Two qubits with Heisenberg exchange, and two modes with transverse and longitudinal coupling

With Pauli matrices X, Y, Z and untruncated oscillators a and b, in units of a's quantum,
H = 1.5(Z₁ + Z₂) − 0.5(X₁X₂ + Y₁Y₂ + Z₁Z₂) + a†a + 2b†b + 0.6X₁(a + a†) + 0.4(Z₁ + Z₂)(b + b†).
Bound the ground energy E from below, by sums of squares and by constraints on the ground state's moments.

Bounds are rounded outwards (lower ones down, upper ones up). Gaps and percentages come from the printed numbers, unless stated otherwise.

H is real and commutes with Z₁Z₂(−1)^(a†a). A Ritz state with up to 8 quanta gives E ≤ −3.89117178, which is S ≈ 0.391 below the uncoupled level at −3.500. Dropping the squares A†A with A = 0.6X₁ + a and 2A†A with A = 0.2(Z₁ + Z₂) + b leaves −0.52 + 1.5(Z₁ + Z₂) − 0.5(X₁X₂ + Y₁Y₂) − 0.66Z₁Z₂, so E ≥ −4.1800, a gap of 0.74 S.

Any other squares A†A may be dropped too, if what remains acts on the qubits alone. Letting A combine a, a†, b, b† and qubit operators of the same symmetry gives −3.8966, closing 98% of that gap. Further terms in A, the best pair first, with the runners-up in brackets:
Z₁Z₂a and Z₁Z₂a†: −3.8947, 99% closed (in their place, the pair with iY₁Z₂a would reach about −3.8947 and that with iY₁b −3.8947).
X₁b and X₁b†: −3.8927, 99% closed (in their place, the pair with iY₁Z₂b would reach about −3.8927 and that with iY₁b −3.8927).
iY₁b and iY₁b†: −3.89129, 99.96% closed (in their place, the pair with iY₁Z₂b would reach about −3.89130 and that with Z₁X₂b −3.89255).

Pruned and rounded, such a certificate is H = R + Σ Qᵢⱼvᵢ†vⱼ, with Q positive semidefinite and given by its lower triangle:
v = (X₁, iY₁, iY₁Z₂, a, a†),
Q = [1.074; −1.041, 1.026; −0.019, 0.018, 0.001; 0.362, −0.242, −0.004, 0.938; 0.238, −0.242, −0.004, 0, 0.062].
v = (Z₁, Z₂, X₁X₂, iX₁Y₂, iY₁X₂, Y₁Y₂, b),
Q = [0.108; 0.053, 0.108; −0.056, 0.056, 0.171; 0.062, −0.062, −0.183, 0.198; −0.062, 0.062, 0.073, −0.087, 0.198; −0.056, 0.056, 0.06, −0.073, 0.183, 0.171; 0.4, 0.4, 0, 0, 0, 0, 2].
Expanding reproduces H's terms with oscillators, here up to adjoints:
X₁a: 0.362 + 0.238 = 0.6
Z₁b: 0.4
Z₂b: 0.4
a†a: 0.938 + 0.062 = 1
b†b: 2
iY₁a: 0.242 − 0.242 = 0
iY₁Z₂a: 0.004 − 0.004 = 0
What remains is R = −3.117 − 0.29Z₁ + 0.732Z₂ − 0.252(X₁X₂ + Y₁Y₂) − 0.35Z₁Z₂, whose lowest eigenvalue gives E ≥ −3.909. This short version closes 94% of the first gap.

Allowing every A that is linear in the oscillators is the same as minimizing ⟨H⟩ over moments of degree 2 with all ⟨A†A⟩ ≥ 0, and gives −3.891223. An eigenstate also has ⟨[H, O]⟩ = 0, which that optimum violates. Of the most violated cases, these four gain most, with shares from unrounded bounds:
[H, Z₁X₂a] = −0.6iY₁X₂ + i(Y₁a − Y₂a) − Z₁X₂a + 3iZ₁Y₂a − 1.2i(Y₁X₂a² + Y₁X₂a†a) + 0.8i(Z₁Y₂ab + Z₁Y₂b†a) has the mean −0.0031. Imposed alone, it closes 3.7% of what is left.
[H, iY₂a] = −0.6iX₁Y₂ + 3X₂a − iY₂a + X₁Z₂a − Z₁X₂a + 0.8(X₂ab + X₂b†a) has the mean 0.0032. Imposed alone, it closes 3.2% of what is left.
[H, X₂a] = −0.6X₁X₂ − X₂a + 3iY₂a + i(Y₁Z₂a − Z₁Y₂a) + 0.8i(Y₂ab + Y₂b†a) has the mean −0.0028. Imposed alone, it closes 3.1% of what is left.
[H, iZ₁Y₂a] = 0.6Y₁Y₂ + X₁a − X₂a + 3Z₁X₂a − iZ₁Y₂a + 1.2(Y₁Y₂a² + Y₁Y₂a†a) + 0.8(Z₁X₂ab + Z₁X₂b†a) has the mean 0.0028. Imposed alone, it closes 2.1% of what is left.
A ground state has ⟨O†[H, O]⟩ ≥ 0 as well, since O cannot lower its energy. The cases that limit the fourth moments are
O = a²: ⟨1.2X₁a†²a + 2a†²a²⟩ ≤ 0.
O = ab: ⟨0.4(Z₁a†b†a + Z₂a†b†a) + 0.6X₁a†b†b + 3a†b†ab⟩ ≤ 0.
O = b²: ⟨0.8(Z₁b†²b + Z₂b†²b) + 4b†²b²⟩ ≤ 0.

In the table O runs over the products whose commutator fits the degree, and ⟨Oᵢ†[H, Oⱼ]⟩ is a positive matrix.
constraints | moments | lower bound | gap/S | time
degree 2: squares | 65 | −3.891223 | 1.3e-4 | 20 ms
and [H, O] | 65 | −3.8911785 | 1.7e-5 | 30 ms
and O†[H, O] | 65 | −3.8911775 | 1.5e-5 | 60 ms
degree 4: squares alone | 291 | −3.891223 | 1.3e-4 | 0.3 s
and O†[H, O] for O = a², ab, b² | 291 | −3.89117195 | 4.3e-7 | 0.3 s
and [H, O] | 291 | −3.89117186 | 2.0e-7 | 0.4 s
and O†[H, O] | 291 | −3.89117181* | 7.7e-8 | 0.9 s
*Proved, but the solver was too inaccurate to tell whether these constraints give more.
Squares of degree 4 alone gain nothing, as their quartic terms cannot cancel. The solver's residuals are bounded with the ground state's ‖aᵏψ‖ ≤ 0.6ᵏ and ‖bᵏψ‖ ≤ 0.4ᵏ, which follow from taking those powers for O. Maximizing ⟨H⟩ under the last row's constraints gives E ≤ −3.8911717 with no trial state.

With ⟨H⟩ held below the Ritz bound, the sixth row encloses these moments of the equal mixture of ground states:
moment | first row's optimum (uncertified) | proved
⟨Z₁⟩ | −0.972 | [−0.9719, −0.9718]
⟨Z₂⟩ | −0.999 | [−0.9990, −0.9989]
⟨X₁X₂⟩ | 0.009 | [0.0092, 0.0093]
⟨Y₁Y₂⟩ | 0.001 | [0.0012, 0.0013]
⟨Z₁Z₂⟩ | 0.971 | [0.9708, 0.9709]
⟨X₁a⟩ | −0.127 | [−0.1262, −0.1261]
⟨Z₁b⟩ | −0.386 | [−0.3862, −0.3861]
⟨Z₂b⟩ | −0.394 | [−0.3940, −0.3939]
⟨a²⟩ | 0.076 | [0.0757, 0.0758]